TM gap above band 1 of a hexagonal photonic crystal of round rods, with plane group p6mm

Light in the plane of an infinite crystal obeys −∇²E = (2πν)² εE, for the field perpendicular to the plane, where ν is 1 over the vacuum wavelength. The cell is spanned by two unit vectors 120° apart. With centres in fractional coordinates, ε = 6 in a disc of radius 0.27 centred at (0, 0); and ε = 2 elsewhere. Bound max ν₁(k) and min ν₂(k) over the Brillouin zone.

Bounds, including that on |k|, are rounded outwards (lower ones down, upper ones up). So are the percentages that bound gap/midgap, which come from the printed bounds on ν.

Wave vectors are listed in the reciprocal basis, so exp(2πi G·r) is periodic for integers G = (h, j), and |G|² = (4/3)[h² + hj + j²]. The discs fill f = π×0.27²/(√3/2) ≈ 0.2645 of the cell. So ε has mean 3.058 and Fourier coefficients 4 × f F S, where F = 2J₁(x)/x at x = 2π|G| × radius, and S is the mean of exp(−2πi G·r) over the centres. These are the first few, with each entry calculated from unrounded values:

G | G² | x | F | S | coefficient
(1, 0) | 4/3 | 1.96 | 0.591 | 1 | 0.625
(1, 1) | 4 | 3.39 | 0.107 | 1 | 0.114
(2, 0) | 16/3 | 3.92 | −0.017 | 1 | −0.018
(2, 1) | 28/3 | 5.18 | −0.132 | 1 | −0.140
(3, 0) | 12 | 5.88 | −0.102 | 1 | −0.108
(2, 2) | 16 | 6.79 | −0.020 | 1 | −0.022
(3, 1) | 52/3 | 7.06 | 0.004 | 1 | 0.004

Write [g] for a function's matrix in the kept plane waves. Ritz's method, with [ε], gives upper bounds. By Cauchy–Schwarz, multiplication by a positive g is at least the operator that is [1/g]⁻¹ on those waves and 0 on the rest. Apply that to g = c − ε, with a constant c > 6. The omitted waves then decouple and see ε = c. So replacing [ε] by c − [1/g]⁻¹ gives lower bounds, so long as each omitted wave has |k + G|² ≥ cν².

For example, at k = (1/2, 0) keep the two waves with |k + G|² = 1/3, the next having 1. The better standing wave puts 0.2645 + 0.1563 of its square in the discs, so its Ritz value is ν² ≈ (1/3)/(0.4208×6 + 0.5792×2), and ν₁ ≤ 0.301. For ν = 0.283, c ≈ 12.49, and the replacement's larger eigenvalue is c − 1/(0.4208×0.15408 + 0.5792×0.095329) ≈ 4.160, at most |k|²/ν² ≈ 4.162. So ν₁ ≥ 0.283 there.

Symmetry and time reversal leave 1/12 of the zone, a triangle with corners Γ = (0, 0), M = (1/2, 0) and K = (1/3, 1/3). There |k| ≤ 0.66667, so c = (least omitted |G| − 0.66667)²/0.62², rounded down, serves up to ν = 0.62. Where a coarse search puts the edges:

waves | next G² | c | ν₁ at K | ν₂ at M | time
13 | 16/3 | 7.02 | [0.301, 0.316] | [0.342, 0.367] | 6 ms
43 | 52/3 | 31.8 | [0.31423, 0.31498] | [0.36399, 0.36496] | 10 ms
121 | 48 | 101 | [0.31480, 0.31494] | [0.36472, 0.36489] | 32 ms
349 | 388/3 | 298 | [0.314900, 0.314925] | [0.364837, 0.364868] | 0.3 s

With 349 waves, the symmetry points and corners have:

k | vacuum ν² | ν₁ | ν₂
Γ | 0, 4/3 (×6) | [0.000, 0.001] | [0.583, 0.584]
M | 1/3 (×2) | [0.290, 0.291] | [0.364, 0.365]
K | 4/9 (×3) | [0.314, 0.315] | [0.418, 0.419]

The quadratic form is convex in k. So on a triangle, the top Ritz value in the centre's lowest state is greatest at a corner, and bounds ν₁ from above. Five triangles give ν₁ ≤ 0.3372:

corners | its ν there
Γ, M, (1/6, 1/6) | 0.0272, 0.3243, 0.1884
(1/6, 1/6), (1/3, 1/12), (1/4, 1/4) | 0.1903, 0.2452, 0.2760
(1/4, 1/4), (1/3, 1/12), (1/3, 5/24) | 0.2738, 0.2466, 0.2947
(1/4, 1/4), (1/3, 5/24), K | 0.2807, 0.2931, 0.3322
(1/3, 1/12), M, K | 0.2615, 0.2985, 0.3372

For ν₂, take the lower-bound form, replace it by its tangent in k at the centre, and add a large penalty, of rank one, on its own lowest state there. The least eigenvalue is then at most ν₂², and concave in k, so it's least at a corner. Five triangles give ν₂ ≥ 0.3348:

corners | its ν there
Γ, (1/4, 0), (1/6, 1/6) | 0.5750, 0.4704, 0.4582
(1/6, 1/6), (1/3, 1/12), K | 0.4544, 0.4073, 0.3684
(1/4, 0), (1/3, 1/12), (1/6, 1/6) | 0.4712, 0.4080, 0.4623
(1/4, 0), M, (1/3, 1/12) | 0.4648, 0.3348, 0.4112
(1/3, 1/12), M, K | 0.3969, 0.3481, 0.3832

Now bisect the worst cell repeatedly, each half keeping its parent's bound if that is better.

triangles | max ν₁ ≤ | min ν₂ ≥ | gap/midgap ≥ | time
1 + 1 | 0.3662 | 0.3176 | not proved | 92 ms
5 + 5 | 0.3372 | 0.3348 | not proved | 0.5 s
20 + 20 | 0.3155 | 0.3642 | 14.3% | 2.4 s
80 + 80 | 0.3150 | 0.3648 | 14.6% | 10 s

So 0.3150 < ν < 0.3648 has no TM mode. Conversely ν₁ ≥ 0.3149 at K and ν₂ ≤ 0.364868 at M, which encloses both edges and limits the ratio to 14.8%. Before rounding, the cutoff's uncertainty in those two levels makes up nearly all of the enclosures' combined width. Those two Ritz states hold 85% and 34% of their electric energy where ε = 6.

TE modes fill this gap: band 1 runs from 0 at Γ to above 0.399 at K.

With 151 waves and other sizes:

radius | max ν₁ | min ν₂
0.225 | [0.334, 0.336] | [0.384, 0.385]
0.255 | [0.320, 0.322] | [0.371, 0.373]
0.285 | [0.309, 0.310] | [0.357, 0.358]
0.315 | [0.299, 0.301] | [0.340, 0.342]

Raising ε anywhere lowers every frequency, so 0.336 < ν < 0.34 stays free of TM modes even if each radius errs independently by up to 0.045.